Ising model on the rectangular lattice, with J₁, J₂, J₅ and J₆

The infinite rectangular lattice consists of the integer points (x, y), with metric R² = x² + 2y². Each site has a spin σ = ±1, and H = Σ J σᵢσⱼ, counting each pair once, with couplings labelled by symmetry class.

class | R² | example | pairs per site
1 | 1 | (0,0) to (1,0) | 1
2 | 2 | (0,0) to (0,1) | 1
5 | 6 | (0,0) to (2,1) | 2
6 | 8 | (0,0) to (0,2) | 1

Bound the ground-state energy per site, E₀, for (J₁, J₂, J₅, J₆) = (5, −5, 3, 1), (5, −1, 2, 2) and (−4, 1, −1, 1).

With spatial averages C = ⟨σᵢσⱼ⟩, the energy per site is E = J₁C₁ + J₂C₂ + 2J₅C₅ + J₆C₆. An inequality that holds in every state of a small cluster can be averaged over all the cluster's symmetry images. That makes it a linear constraint on these moments in any configuration, periodic or not. Below, a, b, c, … are the values on a cluster's sites, in order, and brackets give the classes of their pairs. Each step adds a constraint that the last optimum violates, and minimizes E again. The steps were picked from a wider search, with the final certificate known.

For (5, −5, 3, 1), E = 5C₁ − 5C₂ + 6C₅ + C₆. Term by term, E ≥ −17 at the moments (C₁, C₂, C₅, C₆) = (−1, 1, −1, −1).
On the triangle a (0,0), b (2,1), c (0,2) [ab, bc in class 5; ac in 6], ⟨(a+b+c)²⟩ = 3 + 4C₅ + 2C₆ ≥ 1, as the sum is odd, so L₁ = 1 + 2C₅ + C₆ ≥ 0. It was −2 at the last optimum; now linear programming gives E ≥ −15 at (−1, 1, −1, 1).
On the parallelogram a (0,1), b (0,0), c (−1,0), d (1,1) [bc, da in 1; ab in 2; cd in 5], one of a = b, b ≠ c, c ≠ d, d ≠ a must fail. Their failure rates obey (1 − C₂)/2 + 2(1 + C₁)/2 + (1 + C₅)/2 ≥ 1, or L₂ = 2 + 2C₁ − C₂ + C₅ ≥ 0. It was −2; now E ≥ −10 at (0, 1, −1, 1).
The certificate is E + 10 = L₁ + (5/2)L₂ + (5/2)(1 − C₂) + (3/2)(1 + C₅), in which no term is negative. From above, a search of periodic cells suggests σ = −1 only where x ≡ 0, 1 mod 4 (4-site cell). Per cell 2 of 4, 0 of 4, 8 of 8 and 0 of 4 pairs are antiparallel, which matches the optimum, so E₀ = −10.
Relative to the ordering energy (a uniformly random configuration’s energy minus this one’s), 10, the gap went 70%, 50%, 0, and dropping one constraint reopens it to 20% (L₁) or 50% (L₂). For general couplings the multipliers are J₆ on L₁, J₁/2 on L₂, (−J₁ − 2J₂)/2 on (1 − C₂) and (4J₅ − J₁ − 4J₆)/2 on (1 + C₅). Varying J₆ alone, the proof holds for 0 ≤ J₆ ≤ 7/4.

For (5, −1, 2, 2), E = 5C₁ − C₂ + 4C₅ + 2C₆. With L₁ and L₂, E ≥ −7 at (−1, 0, 0, −1).
The certificate is E + 7 = (3/2)L₁ + L₂ + 3(1 + C₁) + (1/2)(1 + C₆). Take σ = −1 only where 2x + y ≡ 0, 1 mod 4 (4-site cell). Per cell 4 of 4, 2 of 4, 4 of 8 and 4 of 4 pairs are antiparallel, which matches the optimum, so E₀ = −7.
Relative to the ordering energy, 7, dropping one constraint reopens the gap to 43% (L₁) or 14% (L₂). The simpler choice of σ = −1 only where x + y ≡ 0 mod 2 (2-site cell) has moments (−1, −1, −1, 1), so the certificate's nonzero term is 1 + C₆ = 2, and it lies (1/2)·2 = 1 above the lower bound.

For (−4, 1, −1, 1), E = −4C₁ + C₂ − 2C₅ + C₆. With L₁ and L₂, E ≥ −8 at (1, −1, 1, −1).
On the sites of L₁, (a−b+c)² ≥ 1 gives L₃ = 1 − 2C₅ + C₆ ≥ 0. It was −2; now E ≥ −6 at (1, −1, 1, 1).
On the parallelogram a (0,0), b (−1,0), c (1,1), d (0,1) [ab, cd in 1; da in 2; bc in 5], one of a = b, b = c, c = d, d ≠ a must fail. Their failure rates obey 2(1 − C₁)/2 + (1 − C₅)/2 + (1 + C₂)/2 ≥ 1, or L₄ = 2 − 2C₁ + C₂ − C₅ ≥ 0. It was −2; now E ≥ −5 at (1, 0, 0, −1).
The certificate is E + 5 = (1/2)L₃ + L₄ + 2(1 − C₁) + (1/2)(1 + C₆). Take σ = −1 only where y ≡ 0, 1 mod 4 (4-site cell). Per cell 0 of 4, 2 of 4, 4 of 8 and 4 of 4 pairs are antiparallel, which matches the optimum, so E₀ = −5.
Relative to the ordering energy, 5, the gap went 60%, 20%, 0, and dropping one constraint reopens it to 20% (L₃) or 20% (L₄). As C₅ = −(1/2)L₃ + (1/2)(1 + C₆), any configuration within ε of E₀ has −ε ≤ C₅ ≤ ε.

The searches whose results were kept took 0.01 s, with candidate clusters and inequalities already listed.